Free energy of the Ising model with couplings of both signs on the martini lattice with two types of bond

The infinite martini lattice has sites A, B, C and D in each cell (x,y). With a bare letter meaning cell 0, the bonds of type 1 are the translates of A–B, A–C and B–C; those of type 2 are the translates of A–D(0,−1), B–D(−1,0) and C–D. Each site has a spin + or −, and δᵢⱼ is 1 for equal spins and 0 otherwise. The Boltzmann weight has a factor (1/3)^δᵢⱼ for each bond of type 1 and 2^δᵢⱼ for each bond of type 2. Up to a shift of the energy's zero, that is H = −ΣJσᵢσⱼ with βJ₁ = −0.549 and βJ₂ = 0.347. Z sums these weights on a box of N sites with free boundaries. Bound p = lim (ln Z)/N, which is −βf per site.

Bounds are rounded outwards (lower ones down, upper ones up). Gaps and percentages come from the printed numbers.

The best product state found is uniform. By Gibbs–Bogoliubov, p is at least any state's entropy plus its mean log weight, here ln 2 + (3/8) ln(1/3) + (3/8) ln 2, so p ≥ 0.5410.

Order the sites by y, then x, then letter, and write the weight as a product of one factor W per site, which depends on that site and on a few earlier ones, its shield. Summing over the last site turns its W into a number R(shield), and so on backwards, so each site multiplies Z by between min R and max R. Moving a positive factor from some sites in one W to their translates in another leaves p unchanged, and can make R more even. Each site is numbered 0, and its shield 1, 2, … is the first k of its list, but always includes those before the semicolon, with which it interacts.
A: D(0,−1); D(−1,0), D(1,−1), D(2,−1), D(3,−1), D(−2,0), D(4,−1), D(−3,0)
B: A, D(−1,0); D(1,−1), D(2,−1), D(3,−1), D(−2,0), D(4,−1), D(−3,0)
C: B, A; D(1,−1), D(−1,0), D(2,−1), D(3,−1), D(−2,0), D(4,−1)
D: C; D(1,−1), D(−1,0), D(2,−1), D(3,−1), D(−2,0), D(4,−1), D(−3,0)
Shield states are listed up to reversing all spins.

With nothing moved, only the sites that interact with site 0 matter.
A: W = 2^δ₀₁, and R = 2 + 1 = 3 always.
B: W = (1/3)^δ₀₁ · 2^δ₀₂, so R(++) = 2/3 + 1 = 5/3, R(+−) = 1/3 + 2 = 7/3.
C: W = (1/3)^(δ₀₁ + δ₀₂), so R(++) = 1/9 + 1 = 10/9, R(+−) = 2×1/3 = 2/3.
D: W = 2^δ₀₁, and R = 2 + 1 = 3 always.
Hence 3 × 5/3 × 2/3 × 3 ≤ e^(4p) ≤ 3 × 7/3 × 10/9 × 3, and 0.575 ≤ p ≤ 0.788.

At k = 1, move factors from 1,2 of C to 0,1 of B.
A: W = 2^δ₀₁, and R = 2 + 1 = 3 always.
B: W = (1/3)^δ₀₁ · 2^δ₀₂ · (5/3)^δ₀₁, so R(++) = 10/9 + 1 = 19/9, R(+−) = 5/9 + 2 = 23/9.
C: W = (1/3)^(δ₀₁ + δ₀₂) · (3/5)^δ₁₂, and R = 1/15 + 3/5 = 2/3 always.
D: W = 2^δ₀₁, and R = 2 + 1 = 3 always.
Hence 3 × 19/9 × 2/3 × 3 ≤ e^(4p) ≤ 3 × 23/9 × 2/3 × 3, and 0.634 ≤ p ≤ 0.683.

At k = 2, move factors from 1,2 of A to 2,0 of D; 1,2 of B to 0,2 of A and 1,2 of C to 0,1 of B.
A: W = 2^δ₀₁ · (16/15)^δ₁₂ · (19/23)^δ₀₂, so R(++) = 608/345 + 16/15 = 976/345, R(+−) = 2 + 19/23 = 65/23.
B: W = (1/3)^δ₀₁ · 2^δ₀₂ · (23/19)^δ₁₂ · (5/3)^δ₀₁, and R = 230/171 + 23/19 = 23/9 always.
C: W = (1/3)^(δ₀₁ + δ₀₂) · (3/5)^δ₁₂, and R = 1/15 + 3/5 = 2/3 always.
D: W = 2^δ₀₁ · (15/16)^δ₀₂, so R(++) = 15/8 + 1 = 23/8, R(+−) = 2 + 15/16 = 47/16.
Hence 65/23 × 23/9 × 2/3 × 23/8 ≤ e^(4p) ≤ 976/345 × 23/9 × 2/3 × 47/16, and 0.6569 ≤ p ≤ 0.6626.

At k = 3, move factors from 1,2 of A to 2,0 of D; 1,2 of B to 0,2 of A; 2,3 of C to 0,3 of A; 1,2 of C to 0,1 of B; 1,3 of C to 0,3 of B and 1,2 of D to 0,3 of C.
A: W = 2^δ₀₁ · (33/31)^δ₁₂ · (19/23)^δ₀₂ · (116/115)^δ₀₃, so R(+++) = 1.7741 + 1.0645 = 2.8386, R(++−) = 1.75877 + 1.07377 ≈ 2.8325, R(+−+) = 2.0174 + 0.8261 = 2.8435, R(+−−) = 2.0000 + 0.8333 = 2.8333.
B: W = (1/3)^δ₀₁ · 2^δ₀₂ · (23/19)^δ₁₂ · (5/3)^δ₀₁ · (116/115)^δ₀₃, so R(+++) = 1.35673 + 1.21053 ≈ 2.5673, R(++−) = 1.3450 + 1.2211 = 2.5661, R(+−+) = 0.5604 + 2.0000 = 2.5604, R(+−−) = 0.555556 + 2.017391 ≈ 2.5729.
C: W = (1/3)^(δ₀₁ + δ₀₂) · (115/116)^(δ₁₃ + δ₂₃) · (3/5)^δ₁₂ · (47/48)^δ₀₃, so R(+++) = 0.06416 + 0.58970 = 0.65386, R(++−) = 0.06667 + 0.58750 = 0.65417, R(+−+) = R(+−−) = 0.32357519 + 0.33045977 ≈ 0.65403.
D: W = 2^δ₀₁ · (31/33)^δ₀₂ · (48/47)^δ₁₂, so R(+++) = R(++−) = 992/517 + 48/47 = 1520/517, R(+−+) = R(+−−) = 2 + 31/33 = 97/33.
Hence, rounding outwards, 2.8325 × 2.5603 × 0.65385 × 97/33 ≤ e^(4p) ≤ 2.8435 × 2.5730 × 0.65417 × 1520/517, and 0.6586 ≤ p ≤ 0.6611.

Next, arbitrary moved factors are optimized for each side separately, the lower one by a local search. The upper bound is then the Markov entropy decomposition, which replaces the entropy per site by that of a site given its shield. Gaps are relative to Δ = p − 0.5411, the gain over uniformly random states, which is 0.119 at the midpoint of the best bounds.
k | shield states | p ≥ | p ≤ | gap/Δ | time
1 | 6 | 0.634 | 0.683 | 41% | 0.08 s
2 | 8 | 0.6571 | 0.6624 | 4.5% | 0.08 s
3 | 16 | 0.65950 | 0.66001 | 0.43% | 0.09 s
4 | 32 | 0.65967 | 0.65985 | 0.15% | 0.1 s
6 | 128 | 0.6597536 | 0.6597589 | 0.0045% | 0.1 s
8 | 512 | 0.65975622 | 0.65975639 | 0.00014% | 0.4 s

The Bethe approximation, 0.6931, lies 28% of Δ above the best upper bound. At k = 8, the upper bound is 0.788 with nothing moved, no better with one-site factors, 0.65975671 with pairs, no better with triples and 0.65975639 with four-site factors, as with all factors.

The local distribution that attains the k = 8 upper bound has, uncertified, ⟨δᵢⱼ⟩ = 0.357 on type 1 and ⟨δᵢⱼ⟩ = 0.667 on type 2, against 0.500 and 0.500 in the product state. With the weight 2^(δᵢⱼ) changed to w^(δᵢⱼ), w = 1000/501 gives p ≤ 0.65875785 and w = 501/250 gives p ≤ 0.66075560. As p is convex in ln w, with slope (3/4)⟨δᵢⱼ⟩ on type 2, chords to p ≥ 0.65975622 prove 0.66624 ≤ ⟨δᵢⱼ⟩ ≤ 0.66692, averaged over bonds of type 2.